Replacing the long-range repulsion in a 12-dot piece of the triangular lattice by a short-range lower bound

The dots, with one orbital each, lie on a triangular grid:

   1   2
 3   4       5   6
   7   8   9  10
    11  12

The 20 nearest-neighbour bonds are 1–2, 3–4, 5–6, 7–8–9–10, 11–12, 1–3, 1–4, 2–4, 3–7, 4–7, 4–8, 5–9, 5–10, 6–10, 7–11, 8–11, 8–12 and 9–12. The Hamiltonian is H = −t Σ hᵢⱼ + U Σ nᵢ↑nᵢ↓ + Σ Vᵢⱼnᵢnⱼ, where hᵢⱼ = Σσ (c†ᵢσ cⱼσ + h.c.) hops along a bond. Here t = 1 and U = 20, so energies are in units of t. The last sum has each pair of dots once. At r spacings apart, Vᵢⱼ is 6/r rounded to 0.01.

E₀ is the lowest energy of this finite extended Hubbard model with four electrons. How much of the repulsion can a short-range model keep, while staying below it as an operator?

Bounds are rounded outwards (lower ones down, upper ones up), and the uniform repulsion W is rounded down. Errors come from the printed numbers.

Up to one-body terms the repulsion is ½Σᵢⱼ Vᵢⱼnᵢnⱼ, with Vᵢᵢ = U. Some of its rows are:
dot 1: 20.00, 6.00, 6.00, 6.00, 2.27, 1.66, 3.46, 3.00, 2.27, 1.73, 2.27, 2.00
dot 2: 6.00, 20.00, 3.46, 6.00, 3.46, 2.27, 3.00, 3.46, 3.00, 2.27, 2.27, 2.27
dot 3: 6.00, 3.46, 20.00, 6.00, 2.00, 1.50, 6.00, 3.46, 2.27, 1.66, 3.00, 2.27
dot 4: 6.00, 6.00, 6.00, 20.00, 3.00, 2.00, 6.00, 6.00, 3.46, 2.27, 3.46, 3.00
dot 5: 2.27, 3.46, 2.00, 3.00, 20.00, 6.00, 2.27, 3.46, 6.00, 6.00, 2.27, 3.00
dot 6: 1.66, 2.27, 1.50, 2.00, 6.00, 20.00, 1.66, 2.27, 3.46, 6.00, 1.73, 2.27

Put xᵢ = nᵢ − ρᵢ, with ρ = (0.49, 0.36, 0.39, 0.23, 0.17, 0.62, 0.34, 0.18, 0.2, 0.26, 0.31, 0.45) rounded from the density of H's numerical ground state and adjusted so that Σxᵢ = 0; all eigenvalues below are on such neutral vectors. If V − W is positive semidefinite on them, dropping ½x·(V − W)x can only lower the energy. This is Onsager's argument, and it leaves the repulsion W and a one-body potential. The simpler model's ground state, tried in the full H, also gives an upper bound. A uniform on-site W can be as large as V's least eigenvalue, 11.673, whose charge pattern is (0.04, 0.11, 0.11, −0.39, 0.22, −0.21, 0.04, 0.51, −0.55, 0.25, −0.29, 0.17). With W = 11.67, the dropped term's mean in H's numerical ground state is spread over V's eigenvectors as follows.

eigenvalue v | ⟨x²⟩ along it | ½(v − 11.67)⟨x²⟩
11.673 | 0.2447 | 0.0004
11.998 | 0.3888 | 0.064
12.379 | 0.2601 | 0.092
13.011 | 0.3762 | 0.252
13.774 | 0.2626 | 0.276
13.942 | 0.2447 | 0.278
15.684 | 0.2295 | 0.461
15.995 | 0.2162 | 0.468
18.035 | 0.1530 | 0.487
24.344 | 0.0806 | 0.511
29.079 | 0.0443 | 0.386

A small semidefinite program then chooses, for each of three ranges, a W that is positive semidefinite on neutral vectors and makes that mean nearly least, and V − W ⪰ 0 is checked exactly after rounding. The longest-ranged W is not shown. The table has each entry where some W isn't 0.

dot or pair | V | W on-site | W up to one bond
1 | 20.00 | 12.50 | 16.66
2 | 20.00 | 13.01 | 15.63
3 | 20.00 | 11.49 | 15.51
4 | 20.00 | 11.89 | 15.66
5 | 20.00 | 12.49 | 16.16
6 | 20.00 | 13.21 | 17.65
7 | 20.00 | 11.53 | 14.50
8 | 20.00 | 11.40 | 15.44
9 | 20.00 | 9.59 | 14.33
10 | 20.00 | 13.16 | 15.99
11 | 20.00 | 11.94 | 16.55
12 | 20.00 | 12.81 | 15.93
1–2 | 6.00 | 0 | 2.55
1–3 | 6.00 | 0 | 2.34
1–4 | 6.00 | 0 | 2.69
2–4 | 6.00 | 0 | 2.34
3–4 | 6.00 | 0 | 2.07
3–7 | 6.00 | 0 | 1.61
4–7 | 6.00 | 0 | 1.76
4–8 | 6.00 | 0 | 1.87
5–6 | 6.00 | 0 | 3.40
5–9 | 6.00 | 0 | 1.94
5–10 | 6.00 | 0 | 2.95
6–10 | 6.00 | 0 | 3.23
7–8 | 6.00 | 0 | 1.71
7–11 | 6.00 | 0 | 1.97
8–9 | 6.00 | 0 | 1.85
8–11 | 6.00 | 0 | 2.35
8–12 | 6.00 | 0 | 2.10
9–10 | 6.00 | 0 | 1.45
9–12 | 6.00 | 0 | 1.60
11–12 | 6.00 | 0 | 2.84

Each interacting model's energy is certified by Cholesky factorization in every spin sector, in about 2.0 s. The best determinant found, which breaks spin symmetry with |n↑ − n↓| up to 0.60, gives 8.660, which is 0.832 above the last row's upper bound. Errors are measured from that bound, as shares of this correlation energy.

W | largest eigenvalue of V − W | dropped term's mean in H's state | Σ⟨nᵢ↑nᵢ↓⟩ in the simpler model | E₀ ≥ | E₀ ≤ | lower bound's error
none (Hartree) | 29.08 | 17.866 | 0.54 | −16.755 | 19.275 | 2955%
uniform on-site | 17.41 | 3.275 | 0.05 | 3.576 | 9.245 | 511%
on-site | 16.91 | 2.657 | 0.04 | 4.237 | 9.159 | 432%
up to one bond | 7.12 | 0.742 | 0.02 | 7.030 | 7.897 | 96%
up to two bonds | 4.06 | 0.291 | 0.02 | 7.518 | 7.848 | 37%
all of V | 0.00 | 0.000 | 0.02 | 7.827 | 7.828 | –

A lower bound loses the dropped mean plus whatever the simpler model gains by relaxing: in the row “on-site”, 2.657 + 0.934 = 3.591. Cutting V off in the fluctuations x, while keeping the one-body potential, isn't safe. Taking U alone or U and the bonds' Vᵢⱼ as W leaves least eigenvalues of −8.33 and −8.90 in V − W, and gives energies of about 14.126 and 7.563, the first of which is above E₀.